Ground state of 19 particles with the Coulomb repulsion 1/r on a ring torus

19 identical classical particles lie on the torus (ρ − 1.5)² + z² = 1 (ρ is the distance from the z axis). Each of the 171 pairs adds v = 1/r, with r the straight-line distance. Enclose the lowest energy E₀ over all configurations.

Bounds are rounded outwards (lower ones down, upper ones up). Gaps come from the printed bounds.

The tangent in r² at r = 3.63 gives v ≥ 0.41322 − 0.010454r² (rounded outwards). All points lie in a ball of squared radius 6.25, so Σ_pairs r² ≤ 2256.25, and E₀ ≥ 47.0. A regular 19-gon at ρ = 2.5 has the distances 0.823, 1.623, 2.38, 3.071, 3.679, 4.186, 4.579, 4.847, 4.983. Unrounded, they give v = 1.215, 0.6160, 0.4202, 0.3256, 0.2718, 0.2389, 0.2184, 0.2063, 0.2007, so E₀ ≤ 70.55.

The best of 600 numerical descents (point group Cs), with its particles grouped by place on the meridian, and with distances and energies from the unrounded positions:
particles | ρ | z | azimuths φ (°) | nearest r | Σv within
7 | 2.01 to 2.24 | 0.67 to 0.86 | 22 90 142 194 262 303 341 | 1.41 to 1.47 | 7.7460
2 | 2.451 | 0.31 | 57 227 | 1.416 | 0.2048
2 | 2.495 | −0.104 | 114 170 | 1.424 | 0.4235
8 | 1.98 to 2.36 | −0.88 to −0.51 | 0 36 82 142 202 248 284 322 | 1.41 to 1.5 | 10.5114
Pairs between rows add 5.5008 (1 with 2), 5.3041 (1 with 3), 20.2481 (1 with 4), 1.3194 (2 with 3), 6.0634 (2 with 4), 5.8490 (3 with 4). The total, verified and rounded up, gives E₀ ≤ 63.171.

Let K(x, x′) = Σ_m K_m(s, s′) cos m(φ − φ′), s being the place on the meridian. If each K_m is a positive semidefinite form in a few functions of s, then Σ_ij K, with i = j included, is a sum of squares. Subtracting it and sharing the one-body terms among the pairs gives E₀ ≥ 171 min [v − 2K(x, x′) + W(x) + W(x′)] with W = −K(x, x)/18. With functions adapted to the trial configuration above, a semidefinite program picks K at sampled positions, and the minimum is then bounded rigorously on small cells that cover all positions. Its dual, the relaxed optimum, is a pair distribution that no configuration need have. The table gives its (uncertified) particle count and mean z in zones cut midway between the rows above, omitting zones with under 0.01 and merging neighbours whose means nearly coincide. Gaps are relative to 19a|v′(a)| = 13.4, with a = 1.42 the median nearest distance.
functions for m = 0, 1, … | relaxed optimum | lower bound | gap | seconds
4 2 1 1 | 3.1 at 0.67, 12.37 at 0.03, 3.53 at −0.64 | 58.46 | 35% | 7.5
6 3 2 2 1 | 4.12 at 0.76, 10.51 at 0.01, 4.37 at −0.73 | 60.97 | 16% | 7.6
8 5 4 3 3 2 1 1 | 9.29 at 0.67, 0.37 at 0.05, 9.34 at −0.67 | 62.885 | 2.1% | 8.4
10 9 7 6 5 4 3 3 2 1 | 6.83 at 0.77, 1.39 at 0.25, 3.46 at −0.05, 7.32 at −0.75 | 63.130 | 0.31% | 14
13 11 11 9 8 7 6 5 5 4 3 3 2 1 1 | 6.31 at 0.81, 0.65 at 0.3, 5.39 at −0.01, 6.65 at −0.79 | 63.139 | 0.24% | 24

Of the best kernel's gap of 0.032 (with shares from unrounded values), 23% is the trial's Σ_ij K, led by m = 6 (6%), m = 2 (5%), m = 3 (5%) and m = 0 (3%). Passing from sampled positions to whole cells loses 37%, and the rest is pairs above the minimum.

In all, 63.139 ≤ E₀ ≤ 63.171, a gap of 0.24% against the tangent's 121%.